The ¹G terms of g⁸ with Coulomb repulsion in a trap: a test of Hund's first rule by pair counting

Eight electrons occupy the 18 states of one l = 4 shell, without spin–orbit coupling. With n_λ the number of pairs of orbital angular momentum λ,
H = 100 n₀ + 37 n₁ + 25 n₂ − 2 n₃ − 5 n₄ − 21 n₅ − 14 n₆ − 21 n₇ + 26 n₈,
scaled and rounded from Coulomb repulsion between nodeless oscillator orbitals, less its monopole part. Bound E, the lowest of the 34 ¹G terms, and compare it with the term that Hund's rules pick.

Bounds are rounded outwards (lower ones down, upper ones up), the certificate's collected terms down, and the distance to Hund's term up. Gaps and percentages come from the printed numbers.

Hund's term ⁹G occurs once and contains the determinant with m = 4, 3, 2, 1, 0, −1, −2, −3 up. That has n₁ = 7/3, n₃ = 49/9, n₅ = 77/9 and n₇ = 35/3, so E(⁹G) ≈ −349.22.

Minimizing ⟨H⟩ over mean n_λ ≥ 0, under conditions that every state obeys, bounds E from below. Of the 28 pairs, spin 0 makes Y = n₁ + n₃ + n₅ + n₇ = S(S + 1)/2 + 3·8·6/8 = 18 triplets. L = 4 fixes X = 2 n₁ + 6 n₂ + 12 n₃ + 20 n₄ + 30 n₅ + 42 n₆ + 56 n₇ + 72 n₈ at 20 + 8·6·20 = 980. So E ≥ −518.0, at n₅ = 224/13, n₆ = 10 and n₇ = 10/13. The squares of the charge and spin multipoles of rank k ≤ 8 can't be negative: G_k = 8 + 2 Σ R_k n_λ ≥ 0 and G′_k = 24 + 2 (Σ_(λ odd) − 3 Σ_(λ even)) R_k n_λ ≥ 0, with the 6j symbol R_k = 9(−1)^λ{4 4 λ; 4 4 k}. With v particles unpaired (the seniority), the quasi-spin Casimir gives n₀ = (8 − v)(12 − v)/36. The levels divide into 1 with v = 2, 5 with v = 4, 13 with v = 6 and 15 with v = 8, so n₀ ≤ 5/3.

Each step imposes the violated condition that raises the bound most. Bounds come from the unrounded minima.
1. G₂ = 8 + (1540 n₀ + 1309 n₁ + 883 n₂ + 334 n₃ − 230 n₄ − 665 n₅ − 791 n₆ − 392 n₇ + 784 n₈)/770 is −17.5 there. Imposing G₂ ≥ 0 gives E ≥ −338.6, at n₃ ≈ 4.71, n₄ = 10, n₅ ≈ 0.806 and n₇ ≈ 12.49. In its place, G′₅ (which was −12) would give −494.4, G₆ (which was −2.4) would give −494.7 and G′₆ (which was −3.2) would give −494.7.
2. G₄ = 8 + (2002 n₀ + 1001 n₁ − 299 n₂ − 949 n₃ − 467 n₄ + 581 n₅ + 721 n₆ − 784 n₇ + 196 n₈)/1001 is −10.4 there. Imposing G₄ ≥ 0 gives E ≥ −288.4, at n₂ ≈ 4.85, n₄ ≈ 4.48, n₅ ≈ 6.72, n₆ ≈ 0.664 and n₇ ≈ 11.28. In its place, G′₃ (which was −14) would give −326.0 and G′₇ (which was −4.8) would give −326.1.
3. G₆ = 8 + (2860 n₀ − 143 n₁ − 1469 n₂ + 442 n₃ + 1030 n₄ − 1205 n₅ + 601 n₆ − 152 n₇ + 16 n₈)/1430 is −0.34 there. Imposing G₆ ≥ 0 gives E ≥ −288.3, at n₂ ≈ 4.76, n₃ ≈ 0.281, n₄ ≈ 4.30, n₅ ≈ 6.52, n₆ ≈ 0.939 and n₇ ≈ 11.19.
Now all 16 hold. For a certificate, subtract the conditions with rounded multipliers, collect terms, and give all 28 pairs the lowest coefficient:
H ≥ H − 20.38 G₂ − 5.221 G₄ − 0.2841 G₆ + 9.39 (Y − 18) + 0.01209 (X − 980)
≥ −387.949 + 48.229 n₀ + 6.575 n₁ + 3.553 n₂ + 3.556 n₃ + 3.560 n₄ + 3.562 n₅ + 3.563 n₆ + 3.561 n₇ + 5.094 n₈
≥ −387.949 + 28·3.553 ≥ −288.5. The unrounded certificate, which isn't printed, proves the stronger −288.3.

The best ¹G vector in 861 determinants, with n_λ ≈ 0.25, 1.27, 1.61, 3.33, 3.13, 4.89, 3.95, 8.50, 1.07, gives E ≤ −218.4. Its excess of 70.1 over −288.5 comes from the certificate's terms (multiplier times value in the unrounded state), led by 20.38·1.51 for G₂ (44%), 5.221·3.91 for G₄ (29%), 44.676·0.253 for n₀ (16%), 3.022·1.27 for n₁ (5%) and 0.2841·6.65 for G₆ (3%). The linear program (4 ms) leaves a gap of 53% of 130.9, that vector's distance to ⁹G. For O cubic in the fermion operators, O†O + OO† ≥ 0 has no three-body part. These T1 and T2 conditions (0.1 s) raise the bound to −248.7 (gap 23%).
So 100.5 ≤ E − E(⁹G) ≤ 130.9, with the lower bound from the run with T1 and T2, whose own certificate isn't printed. The ¹G terms obey Hund's first rule, as is proved from step 1 on.

Lower and upper bounds on the lowest term of each of these types, measured from ⁹G:
term | how many | linear program | + T1, T2 | at most
¹S | 10 | 61.1 | 102.0 | 112.6
¹P | 7 | 61.1 | 101.8 | 167.8
¹D | 24 | 61.1 | 101.5 | 128.3
¹F | 20 | 61.0 | 101.0 | 142.0
¹G | 34 | 60.9 | 100.5 | 130.9
¹H | 28 | 60.8 | 99.8 | 137.0
¹I | 37 | 60.6 | 99.5 | 124.9
¹K | 28 | 60.5 | 99.5 | 129.9
¹L | 34 | 60.6 | 99.5 | 122.7